Li₃H⁹⁺ as an irregular planar cluster: a lower bound from the local energy of a combination of Slater functions

An electron moves around these fixed nuclei, with positions (x, y, z) in bohr:
  1: charge 1 at (0, 0.31, 0)
  2: charge 3 at (−0.27, −0.35, 0)
  3: charge 3 at (0.97, 0.09, 0)
  4: charge 3 at (−0.69, 0.26, 0)
E is the ground-state energy. In atomic units, without the constant repulsion between the nuclei, H = −∇²/2 + V, where V is the sum over the nuclei of −(charge)/(distance from the nucleus). Write Δ for ∇².
A variational calculation with many Gaussians gives E ≈ −13.178 (computed). The task is to prove a lower bound without a basis set.

Terms that are alike share a coefficient, and are written as sums:
  Σ is over all the nuclei
  Σ_A is over nucleus 1
  Σ_B is over nucleus 2
  Σ_C is over nucleus 3
  Σ_D is over nucleus 4
  Σ_K is over the pair (1, 2), 0.71 apart
  Σ_L is over the pair (1, 4), 0.69 apart
  Σ_M is over the pair (2, 4), 0.74 apart
  Σ_N is over the pair (1, 3), 0.99 apart
  Σ_O is over the pair (2, 3), 1.3 apart
  Σ_T is over the triple (1, 2, 4)
Inside a sum, a, b and d are the electron's distances from the first, second and third nucleus. So |∇a| = 1 and Δa = 2/a, and c = ∇a·∇b is the cosine of the angle between the directions to the two nuclei. Also r² = x² + y² + z².

For a positive function P, which may have cusps but no kink across a surface, the local energy of φ = P is
  W = Hφ/φ = V − ΔP/(2P).
For any state ψ, integration by parts gives ⟨ψ|H − W|ψ⟩ = ∫|∇ψ − ψ∇φ/φ|²/2 ≥ 0, so E ≥ inf W (Barta's inequality). If P is a linear combination of fixed functions, W ≥ a given bound is one linear constraint on the coefficients for each point, so the best bound comes from linear programs, and needs no integrals. Only a few constraints are active. Adding a multiple of f to P changes W at the rate ((V − W)f − Δf/2)/P. The sum of these rates, weighted by the active constraints' Lagrange multipliers, is the rate at which the best bound starts to change, so it gives the coefficient's sign. The exception is an f that outgrows P far away, as a negative coefficient would then make P negative. Limits are for ε → 0⁺. Where W diverges, the constraint is that its leading coefficient is not negative, and the rates are those of that coefficient. The rates use the printed coefficients. Multipliers and optimized values are only computed. The multipliers add up to 1, apart from those where W diverges, and negligible ones are left out. “Proved” means that P > 0 and W ≥ the bound were verified for all configurations by interval arithmetic on boxes, with 1/r as a coordinate far away, and with each pole bounded through its coefficient. Proved bounds are rounded down, and the gaps and their percentages come from the bounds and E as printed.

Far away, W tends to −k²/2 if P falls off as exp(−kr), so the bound can only approach E if k ≤ √(−2E) ≈ 5.13. Start with equal orbitals on all the nuclei, P = Σ(exp(−4.6a)). At a nucleus, W has a pole with coefficient 4.6/P minus the charge. For one nucleus of each kind:
  nucleus 1: P ≈ 1.089, coefficient 3.224
  nucleus 2: P ≈ 1.073, coefficient 1.287
  nucleus 3: P ≈ 1.013, coefficient 1.541
  nucleus 4: P ≈ 1.075, coefficient 1.279
No pole is negative, and E ≥ −19.1 is proved, which leaves a gap of 5.9 to the computed E. W is lowest at (−0.4, 0.01, 0), 0.38 from nuclei 2 and 4, which is constraint (1).

Each new term comes from a scan of simple ones, with exponents and constants sized from the variational calculation. Every candidate in turn is added, with all the coefficients roughly optimized, and is set aside if that fails or makes them very large. One of the rest is picked by how close its bound comes to the computed E, with a penalty for a long formula. The other candidates shown are sampled afterwards, favouring those that gain, but leaving out any that beat it or nearly tie. Pairs of the candidates shown are tried too, though some may be skipped. A pair is kept only if it looks clearly better than those tried that include the term picked and have no tiny coefficient. The search also tries dropping a term that it added earlier. These tries are reported only when they are adopted.

Round 1. About 180 candidates are tried for a term βf, including these:
  f = Σ_M(exp(−3.68a − 0.92b)), Δf = Σ_M((−7.36/a − 1.84/b + 0.8464(17 + 8c)) exp(−3.68a − 0.92b)).
  f = Σ_L(exp(−3a − 3b)), Δf = Σ_L((−6/a − 6/b + 18 + 18c) exp(−3a − 3b)).
  f = Σ_M(exp(−4.6a − 2.3b)), Δf = Σ_M((−9.2/a − 4.6/b + 5.29(5 + 4c)) exp(−4.6a − 2.3b)).
  f = Σ_A(a³ exp(−4.6a)), Δf = Σ_A((12a − 36.8a² + 21.16a³) exp(−4.6a)). It outgrows P far away, so β ≥ 0.
  f = Σ_L(b² exp(−4.6a)), Δf = Σ_L((6 − 9.2b²/a + 21.16b² − 18.4bc) exp(−4.6a)). It outgrows P far away, so β ≥ 0.
  f = Σ_T(exp(−1.6a − 1.6b − 1.6d)).
With all the coefficients optimized again:
  f | rate at (1) | best β | bound
  Σ_M(exp(−3.68a − 0.92b)) | 2.7 | 3.7 | −17.1
  Σ_L(exp(−3a − 3b)) | 0.95 | 2.3 | −18.5
  Σ_M(exp(−4.6a − 2.3b)) | 2.1 | 1.7 | −17.3
  Σ_A(a³ exp(−4.6a)) | 0.041 | 4.8 | −19.0
  Σ_L(b² exp(−4.6a)) | −0.92 | no gain (meaning under about 1% of what is left to gain)
  Σ_T(exp(−1.6a − 1.6b − 1.6d)) | 3.1 | 3.6 | −16.7
Keep Σ_T(exp(−1.6a − 1.6b − 1.6d)), so that P = Σ(exp(−4.6a)) + β Σ_T(exp(−1.6a − 1.6b − 1.6d)).
With β = 4, E ≥ −16.7 is proved, which leaves a gap of 3.5.
At the optimum, the active constraint is:
  (1) (0.44, −0.16, 0), 0.59 from nucleus 3: multiplier 1

Round 2. About 180 candidates are tried for a term γf, including these:
  f = Σ_A(a exp(−4.6a)), Δf = Σ_A((2/a − 18.4 + 21.16a) exp(−4.6a)). It outgrows P far away, so γ ≥ 0.
  f = Σ_O((b² − a²) exp(−6b)), Δf = Σ_O((12a²/b − 36b − 36a² + 24ac + 36b²) exp(−6b)).
  f = Σ_O((a + b) exp(−2.3a − 2.3b)), Δf = Σ_O((2/a − 4.6(a + b)/a + 2/b − 4.6(a + b)/b − 9.2(1 + c) + 10.58(1 + c)(a + b)) exp(−2.3a − 2.3b)). It outgrows P far away, so γ ≥ 0.
  f = Σ_O(ab exp(−3a − 3b)), Δf = Σ_O((2a/b + 2b/a − 6a(2 + c) − 6b(2 + c) + 2c + 18ab(1 + c)) exp(−3a − 3b)).
With all the coefficients optimized again:
  f | rate at (1) | best γ | bound
  Σ_A(a exp(−4.6a)) | 0.71 | 3.1 | −15.4
  Σ_O((b² − a²) exp(−6b)) | 2.2 | 0.29 | −16.2
  Σ_O((a + b) exp(−2.3a − 2.3b)) | 2.3 | 1.4 | −15.0
  Σ_O(ab exp(−3a − 3b)) | 0.38 | 7.6 | −15.1
Keep Σ_O((a + b) exp(−2.3a − 2.3b)), so that P = Σ(exp(−4.6a)) + β Σ_T(exp(−1.6a − 1.6b − 1.6d)) + γ Σ_O((a + b) exp(−2.3a − 2.3b)).
With γ = 2 and β = 7, E ≥ −15 is proved, which leaves a gap of 1.8.

Round 3. About 180 candidates are tried for a term δf, including these:
  f = Σ_L(exp(−4.6a)/(0.5 + b)), Δf = Σ_L((−9.2/(a(0.5 + b)) + 21.16/(0.5 + b) − 2/(b(0.5 + b)²) + 9.2c/(0.5 + b)² + 2/(0.5 + b)³) exp(−4.6a)).
  f = Σ_B(exp(−4.6a)), Δf = Σ_B((21.16 − 9.2/a) exp(−4.6a)).
  f = Σ_O(exp(−4.6a − 2.3b)), Δf = Σ_O((−9.2/a − 4.6/b + 5.29(5 + 4c)) exp(−4.6a − 2.3b)).
  f = Σ_M(exp(−2.3a − 2.3b)), Δf = Σ_M((−4.6/a − 4.6/b + 10.58(1 + c)) exp(−2.3a − 2.3b)).
With all the coefficients optimized again:
  f | best δ | bound
  Σ_L(exp(−4.6a)/(0.5 + b)) | −1.3 | −14.72
  Σ_B(exp(−4.6a)) | 0.17 | −14.88
  Σ_O(exp(−4.6a − 2.3b)) | −0.39 | −14.93
  Σ_M(exp(−2.3a − 2.3b)) | 0.96 | −14.48
Keep Σ_M(exp(−2.3a − 2.3b)), so that P = Σ(exp(−4.6a)) + β Σ_T(exp(−1.6a − 1.6b − 1.6d)) + γ Σ_O((a + b) exp(−2.3a − 2.3b)) + δ Σ_M(exp(−2.3a − 2.3b)).
With δ = 1, γ = 4 and β = 3.4, E ≥ −14.49 is proved, which leaves a gap of 1.3.
At the optimum, the active constraints are:
  (1) (−0.1, −0.25, 0), 0.20 from nucleus 2: multiplier 0.75
  (2) (−0.65, −0.32, 0), 0.38 from nucleus 2: multiplier 0.15
  (3) (−0.52, 0.52, 0), 0.31 from nucleus 4: multiplier 0.1

Round 4. So far k = 4.6. Try other values in P = Σ(exp(−ka)) + β Σ_T(exp(−ka/3 − kb/3 − kd/3)) + γ Σ_O((a + b) exp(−0.5ka − 0.5kb)) + δ Σ_M(exp(−0.5ka − 0.5kb)), with k/3 rounded up to two digits, optimizing the coefficients for each:
  k = 3.6: −16.67
  k = 4.1: −15.07
  k = 4.4: −14.69
  k = 4.6: −14.48
  k = 4.8: −14.60
  k = 5.1: −15.39
So k stays at 4.6.

Round 5. About 180 candidates are tried for a term ηf, including these:
  f = Σ_L(exp(−4.6b)/(1 + a)), Δf = Σ_L((−9.2/(b(1 + a)) + 21.16/(1 + a) − 2/(a(1 + a)²) + 9.2c/(1 + a)² + 2/(1 + a)³) exp(−4.6b)).
  f = Σ_N(exp(−3a − 3b)), Δf = Σ_N((−6/a − 6/b + 18 + 18c) exp(−3a − 3b)).
  f = Σ_K(ab exp(−2.3a − 2.3b)), Δf = Σ_K((2a/b + 2b/a − 4.6a(2 + c) − 4.6b(2 + c) + 2c + 10.58ab(1 + c)) exp(−2.3a − 2.3b)). It outgrows P far away, so η ≥ 0.
  f = Σ_A(exp(−4.6a)), Δf = Σ_A((21.16 − 9.2/a) exp(−4.6a)).
  f = Σ_C(a exp(−6a)), Δf = Σ_C((2/a − 24 + 36a) exp(−6a)).
  f = Σ_C(exp(−4.6a)/(1 + a)), Δf = Σ_C((−9.2/(a(1 + a)) + 21.16/(1 + a) − 2/(a(1 + a)²) + 9.2/(1 + a)² + 2/(1 + a)³) exp(−4.6a)).
With all the coefficients optimized again:
  f | rates at (1), (2), (3) | weighted sum | best η | bound
  Σ_L(exp(−4.6b)/(1 + a)) | −0.22, −0.32, 0.82 | −0.13 | no gain
  Σ_N(exp(−3a − 3b)) | −0.077, −0.0095, −0.036 | −0.063 | −0.74 | −14.43
  Σ_K(ab exp(−2.3a − 2.3b)) | −0.21, 0.074, 0.028 | −0.14 | no gain
  Σ_A(exp(−4.6a)) | −0.73, −0.18, −0.56 | −0.63 | −0.88 | −14.10
  Σ_C(a exp(−6a)) | −0.020, −0.0015, −0.0029 | −0.016 | −2.3 | −14.44
  Σ_C(exp(−4.6a)/(1 + a)) | −0.041, −0.0031, −0.0058 | −0.032 | −0.46 | −14.46
Keep Σ_A(exp(−4.6a)), so that P = Σ(exp(−4.6a)) + β Σ_T(exp(−1.6a − 1.6b − 1.6d)) + γ Σ_O((a + b) exp(−2.3a − 2.3b)) + δ Σ_M(exp(−2.3a − 2.3b)) + η Σ_A(exp(−4.6a)).
With η = −0.9, δ = 1.4, γ = 4 and β = 3.3, E ≥ −14.13 is proved, which leaves a gap of 0.95.

Round 6. About 180 candidates are tried for a term ζf, including these:
  f = Σ_K((a − b)² exp(−2.3a − 2.3b)), Δf = Σ_K((4(a − b)/a − 4.6(a − b)²/a − 4(a − b)/b − 4.6(a − b)²/b + 4(1 − c) + 10.58(1 + c)(a − b)²) exp(−2.3a − 2.3b)).
  f = Σ_M(exp(−7.5a − 7.5b)), Δf = Σ_M((−15/a − 15/b + 112.5(1 + c)) exp(−7.5a − 7.5b)).
  f = Σ_N(exp(−4.6b)/(0.5 + a)), Δf = Σ_N((−9.2/(b(0.5 + a)) + 21.16/(0.5 + a) − 2/(a(0.5 + a)²) + 9.2c/(0.5 + a)² + 2/(0.5 + a)³) exp(−4.6b)).
  f = Σ_L(exp(−4.6b)/(0.5 + a)), Δf = Σ_L((−9.2/(b(0.5 + a)) + 21.16/(0.5 + a) − 2/(a(0.5 + a)²) + 9.2c/(0.5 + a)² + 2/(0.5 + a)³) exp(−4.6b)).
  f = Σ_M(exp(−3a − 3b)), Δf = Σ_M((−6/a − 6/b + 18 + 18c) exp(−3a − 3b)).
  f = Σ_L(exp(−0.92a − 3.68b)), Δf = Σ_L((−1.84/a − 7.36/b + 0.8464(17 + 8c)) exp(−0.92a − 3.68b)).
With all the coefficients optimized again:
  f | best ζ | bound
  Σ_K((a − b)² exp(−2.3a − 2.3b)) | 0.97 | −14.07
  Σ_M(exp(−7.5a − 7.5b)) | −6.9 | −14.05
  Σ_N(exp(−4.6b)/(0.5 + a)) | no gain
  Σ_L(exp(−4.6b)/(0.5 + a)) | no gain
  Σ_M(exp(−3a − 3b)) | −2.4 | −13.92
  Σ_L(exp(−0.92a − 3.68b)) | 0.29 | −14.02
Keep Σ_M(exp(−3a − 3b)), so that P = Σ(exp(−4.6a)) + β Σ_T(exp(−1.6a − 1.6b − 1.6d)) + γ Σ_O((a + b) exp(−2.3a − 2.3b)) + δ Σ_M(exp(−2.3a − 2.3b)) + η Σ_A(exp(−4.6a)) + ζ Σ_M(exp(−3a − 3b)).
With ζ = −2, η = −0.85, δ = 2.8, γ = 3.1 and β = 3, E ≥ −13.95 is proved, which leaves a gap of 0.77.

So far, P = Σ(exp(−4.6a)) + 3 Σ_T(exp(−1.6a − 1.6b − 1.6d)) + 3.1 Σ_O((a + b) exp(−2.3a − 2.3b)) + 2.8 Σ_M(exp(−2.3a − 2.3b)) − 0.85 Σ_A(exp(−4.6a)) − 2 Σ_M(exp(−3a − 3b))
gives E ≥ −13.95. The gap is 5.9% of the binding energy, −E.

The search went further. Those steps are left out, as each gained little or was not proved, but they did lead to a better bound. The best one proved is E ≥ −13.85, which leaves a gap of 0.67, and comes from
  P = Σ(exp(−4.6a)) + 2.5 Σ_T(exp(−1.6a − 1.6b − 1.6d)) + 3.5 Σ_O((a + b) exp(−2.3a − 2.3b)) + 2.5 Σ_M(exp(−2.3a − 2.3b)) − 0.86 Σ_A(exp(−4.6a)) − 1.6 Σ_M(exp(−3a − 3b)) − 0.23 Σ_D(exp(−6a)).